A quantum dot of 19 unit cubes in three layers

Layer 1:
· A · · ·
· B · · ·
C D E F G
H I J K ·

Layer 2:
· · · · ·
· · · · ·
· L M N ·
· O P Q ·

Layer 3:
· · · · ·
· · · · ·
· R S · ·
· · · · ·

Layers are stacked along z, with x to the right and y up the page. Bound the lowest eigenvalue λ of the continuum −∇² in the union of A to S, with ψ = 0 on its surface. Is the seven-point finite-difference eigenvalue a bound here?

Bounds are rounded outwards (lower ones down, upper ones up). Gaps come from the printed bounds.

Enlarging the dot lowers λ, so the enclosing 5×4×3 box gives λ ≥ π²(1/25 + 1/16 + 1/9) ≥ 2.108. The ball of the same volume 19, with a radius just under 1.6554, lies lower too (Faber–Krahn), so λ ≥ π²/1.6554² ≥ 3.601. Along a wall-to-wall chord of length ℓ, the kinetic energy is at least π²/ℓ² per unit probability. Summed over the axis-parallel chords through a point, 1/ℓ² is 1/25 + 1/16 + 1/9 = 769/3600 in D; 1/16 + 1/16 + 1/4 = 3/8 in I; 1/25 + 1/9 + 1/4 = 361/900 in E; 1/9 + 1/9 + 1/4 = 17/36 in L and M; 1/25 + 1/4 + 1/4 = 27/50 in F; 1/16 + 1/4 + 1/4 = 9/16 in J and K; and no less in A, B, C, G, H, N, O, P, Q, R and S. So λ ≥ 769π²/3600 ≥ 2.108.

A plane section, which costs at least its own lowest level (certified separately), can replace two of the chords. Each cube then pays for its section and for the chord normal to it.

normal | sections and their lower bounds | a cheapest cube | λ ≥
x | ABDILOR 4.47; EJMPS 4.69; FKNQ 4.93; CH 12.33; G 19.73 | D: 4.47 + π²/25 | 4.86
y | CDEFGLMNRS 2.65; HIJKOPQ 3.49; A, B 19.73 | D: 2.65 + π²/16 | 3.26
z | ABCDEFGHIJK 2.86; LMNOPQ 3.56; RS 12.33 | D: 2.86 + π²/9 | 3.95

The inscribed 3×2×2 box DEFIJKLMNOPQ gives λ ≤ 11π²/18 ≤ 6.032. A better trial state mixes the normalized ground states of four boxes, each extended by zero: u₁ on DEFIJKLMNOPQ (3×2×2, level 6.032), u₂ on CDEFHIJK (4×2×1, level 12.96), u₃ on DELMRS (2×1×3, level 13.44) and u₄ on ABDI (1×4×1, level 20.36). Where they overlap, (∫uᵢuⱼ, ∫∇uᵢ·∇uⱼ) is (0.534, 2.97) for u₁u₂; (0.394, 1.84) for u₁u₃; (0.129, 0.540) for u₁u₄; (0.182, 0.763) for u₂u₃; (0.347, 3.87) for u₂u₄; (0.124, 0.521) for u₃u₄. These are rounded to the safe side, and ψ = 50u₁ + 2u₂ + 4u₃ + u₄ has ∫ψ² ≥ 2803.592 and ∫|∇ψ|² ≤ 16783.096, so λ ≤ 5.987.

Hersch's method gives each shared face its own number p, and adds p∫ψ² over that face to the energy on one side and −p∫ψ² on the other, which changes nothing in total. Each cube then separates into intervals with these Robin coefficients at their ends (∞ at walls), and λ is at least the lowest cube's level. The table gives each interval's two coefficients and its ground state, with rounded constants and coordinates measured within the cube, and adds up the exact levels, each rounded down.

cube | x ends: ground state | y | z | level ≥
A | (∞, ∞): sin(πx) | (−3.76, ∞): sinh(3.76(1−y)) | (∞, ∞): sin(πz) | 9.86 − 14.11 + 9.86 = 5.61
B | (∞, ∞): sin(πx) | (−3.76, 3.76): exp(−3.76y) | (∞, ∞): sin(πz) | 9.86 − 14.14 + 9.86 = 5.58
C | (∞, −2.71): sinh(2.68x) | (0.25, ∞): sin(1.72(1−y)) | (∞, ∞): sin(πz) | −7.21 + 2.94 + 9.86 = 5.59
D | (2.71, −0.24): sin(0.983x + 0.35) | (0.02, 3.76): sin(1.26(1−y) + 0.32) | (∞, 0.3): sin(1.74z) | 0.96 + 1.59 + 3.03 = 5.58
E | (0.24, 0.62): cos(0.880x − 0.27) | (0.02, ∞): sin(1.58(1−y)) | (∞, −0.08): sin(1.52z) | 0.77 + 2.50 + 2.30 = 5.57
F | (−0.62, 3.76): sin(0.624(1−x) + 0.16) | (0.14, ∞): sin(1.66(1−y)) | (∞, 0): sin(πz/2) | 0.38 + 2.73 + 2.46 = 5.57
G | (−3.76, ∞): sinh(3.76(1−x)) | (∞, ∞): sin(πy) | (∞, ∞): sin(πz) | −14.11 + 9.86 + 9.86 = 5.61
H | (∞, −2.52): sinh(2.49x) | (∞, −0.25): sin(1.39y) | (∞, ∞): sin(πz) | −6.18 + 1.94 + 9.86 = 5.62
I | (2.52, −0.44): sin(0.751x + 0.29) | (∞, −0.02): sin(1.56y) | (∞, 0.07): sin(1.61z) | 0.56 + 2.42 + 2.60 = 5.58
J | (0.44, 0.64): cos(0.991x − 0.42) | (∞, −0.02): sin(1.56y) | (∞, −0.14): sin(1.48z) | 0.98 + 2.42 + 2.17 = 5.57
K | (−0.64, ∞): sin(1.00(1−x)) | (∞, −0.14): sin(1.48y) | (∞, −0.03): sin(1.55z) | 1.00 + 2.17 + 2.40 = 5.57
L | (∞, −0.37): sin(1.29x) | (0.37, ∞): sin(1.78(1−y)) | (−0.3, 2.29): sin(0.876(1−z) + 0.37) | 1.66 + 3.15 + 0.76 = 5.57
M | (0.37, 0.85): cos(1.03x − 0.34) | (0.29, ∞): sin(1.74(1−y)) | (0.08, 2.85): sin(1.23(1−z) + 0.41) | 1.06 + 3.01 + 1.50 = 5.57
N | (−0.85, ∞): sin(0.661(1−x)) | (0.11, ∞): sin(1.64(1−y)) | (0, ∞): cos(πz/2) | 0.43 + 2.68 + 2.46 = 5.57
O | (∞, −0.4): sin(1.26x) | (∞, −0.37): sin(1.29y) | (−0.07, ∞): sin(1.52(1−z)) | 1.59 + 1.66 + 2.32 = 5.57
P | (0.4, 0.71): cos(0.999x − 0.38) | (∞, −0.29): sin(1.36y) | (0.14, ∞): sin(1.66(1−z)) | 0.99 + 1.85 + 2.73 = 5.57
Q | (−0.71, ∞): sin(0.906(1−x)) | (∞, −0.11): sin(1.50y) | (0.03, ∞): sin(1.59(1−z)) | 0.82 + 2.24 + 2.52 = 5.58
R | (∞, −0.74): sin(0.861x) | (∞, ∞): sin(πy) | (−2.29, ∞): sinh(2.24(1−z)) | 0.74 + 9.86 − 5.02 = 5.58
S | (0.74, ∞): sin(1.94(1−x)) | (∞, ∞): sin(πy) | (−2.85, ∞): sinh(2.83(1−z)) | 3.74 + 9.86 − 8.02 = 5.58

Hence λ ≥ 5.57, set by E, F, J, K, L, M, N, O and P, which beats the planes' 4.86. Subdividing tightens this. Each row below uses the optimal p on its grid for the lower bound, and Rayleigh–Ritz with piecewise triquadratic functions for the upper one. Graded parts grow as 1:3:5 from both ends.

parts per side | numbers p | functions | lower | upper | gap/upper | time
1 | 29 | 63 | 5.59 | 5.85 | 4.4% | 9 ms
2 equal | 344 | 815 | 5.65 | 5.79 | 2.4% | 50 ms
4 equal | 3200 | 8031 | 5.711 | 5.773 | 1.1% | 0.6 s
4 graded | 3200 | 8031 | 5.728 | 5.769 | 0.71% | 0.7 s
6 graded | 11304 | 28943 | 5.745 | 5.767 | 0.38% | 7.6 s

On a box, the seven-point Laplacian always underestimates λ. On this region it gives, in floating point:

spacing | inner points | eigenvalue | verdict
1/2 | 63 | 5.648 | too low
1/3 | 296 | 5.745 | inside the enclosure
1/4 | 815 | 5.769 | too high
1/6 | 3167 | 5.779 | too high
1/8 | 8031 | 5.779 | too high

It errs on both sides, so it is no bound of either kind.